Is the ground state in a magnetic field rotationally symmetric?

(a) A particle in the plane has H = −∇² − BL + B²r²/4 + v, with L its angular momentum, B = 6 and v = 2r² + 1/r⁴. Let E(m) be its lowest energy with L = m. Without a field the ground state has m = 0. Prove or refute that it still has.
(b) As in (a), with v = 2r² + 2/r⁴.
(c) As in (a), with v = 2r² + 4/r⁴.

Bounds are rounded outwards (lower ones down, upper ones up). Differences and percentages come from the rounded numbers as printed.

(a) For ψ = rᵐe^(imθ)f(r) with m ≥ 0, f is a radial function in 2m + 2 dimensions with V = v + B²r²/4 − mB, and E(−m) = E(m) + 2mB.

For m = 3, V = 11r² − 18 + 1/r⁴. Take f = φ = r e^(−2r²), so that f′/φ = 1/r − 4r. Averaging over the normalized φ², ⟨rⁿ⁺²⟩/⟨rⁿ⟩ = (n + 10)/8, so ⟨1/r⁴⟩ = 4/3, ⟨1/r²⟩ = 1 and ⟨r²⟩ = 5/4. Then
  kinetic = ⟨16r² − 8 + 1/r²⟩ = 20 − 8 + 1 = 13
  potential = ⟨11r² − 18 + 1/r⁴⟩ = 55/4 − 18 + 4/3 = −35/12
and E(3) ≤ 13 − 35/12 = 121/12 < 10.09.

For m = 0, V = 11r² + 1/r⁴. For real W(r), integrating ‖ψ′ + Wψ‖² by parts gives H = A†A + U, with A = d/dr + W and U = V + div W − W², where div W = W′ + W/r (it is enough to treat ψ that vanish near r = 0). As A†A ≥ 0, E(0) ≥ inf U, and a number lies under U if the difference can be written with no negative term. With W = ar, U = (11 − a²)r² + 2a + 1/r⁴, and inf U is largest near a = 1.61. For W = 2r,
  div W = 4 and W² = 4r²
  U = 7r² + 4 + 1/r⁴
  r⁴(U − 87/8) = 7r⁶ − 55r⁴/8 + 1 = (r² − 2/3)²(7r² + 25/12) + (3/8)(r² − 4/9)² ≥ 0
so E(0) ≥ 87/8 > 10.87.

So the claim is false. Uncertified, the levels for m = 0 to 5 are 17.492, 12.906, 10.713, 9.998, 10.004 and 10.327. The proved E(0) − E(3) ≥ 10.87 − 10.09 = 0.78 is 10% of the numerical difference.

(b) For m = 4, V = 11r² − 24 + 2/r⁴. Take f = φ = e^(−3r²/2), so that f′/φ = −3r. Averaging over the normalized φ², ⟨rⁿ⁺²⟩/⟨rⁿ⟩ = (n + 10)/6, so ⟨1/r⁴⟩ = 3/4 and ⟨r²⟩ = 5/3. Then
  kinetic = ⟨9r²⟩ = 15
  potential = ⟨11r² − 24 + 2/r⁴⟩ = 55/3 − 24 + 3/2 = −25/6
and E(4) ≤ 15 − 25/6 = 65/6 < 10.84.

For m = 0, V = 11r² + 2/r⁴. With W = ar, U = (11 − a²)r² + 2a + 2/r⁴, and inf U is largest near a = 1.32. For W = r,
  div W = 2 and W² = r²
  U = 10r² + 2 + 2/r⁴
  r⁴(U − 13) = 10r⁶ − 11r⁴ + 2 = 10r²(r² − 3/4)² + 4(r² − 45/64)² + 23/1024 ≥ 0
so E(0) ≥ 13.

So the claim is false. Uncertified, the levels for m = 0 to 5 are 19.921, 15.095, 12.358, 11.107, 10.731 and 10.815. The proved E(0) − E(4) ≥ 13 − 10.84 = 2.16 is 24% of the numerical difference.

(c) For m = 5, V = 11r² − 30 + 4/r⁴. Take f = φ = e^(−3r²/2), so that f′/φ = −3r. Averaging over the normalized φ², ⟨rⁿ⁺²⟩/⟨rⁿ⟩ = (n + 12)/6, so ⟨1/r⁴⟩ = 9/20 and ⟨r²⟩ = 2. Then
  kinetic = ⟨9r²⟩ = 18
  potential = ⟨11r² − 30 + 4/r⁴⟩ = 22 − 30 + 9/5 = −31/5
and E(5) ≤ 18 − 31/5 = 59/5 = 11.8.

For m = 0, V = 11r² + 4/r⁴. With W = ar, U = (11 − a²)r² + 2a + 4/r⁴, and inf U is largest near a = 1.07. For W = r,
  div W = 2 and W² = r²
  U = 10r² + 2 + 4/r⁴
  r⁴(U − 63/4) = 10r⁶ − 55r⁴/4 + 4 = 10r²(r² − 1)² + (25/4)(r² − 4/5)² ≥ 0
so E(0) ≥ 63/4 = 15.75.

So the claim is false. Uncertified, the levels for m = 0 to 5 are 22.980, 17.947, 14.697, 12.856, 11.982 and 11.707. The proved E(0) − E(5) ≥ 15.75 − 11.8 = 3.95 is 35% of the numerical difference.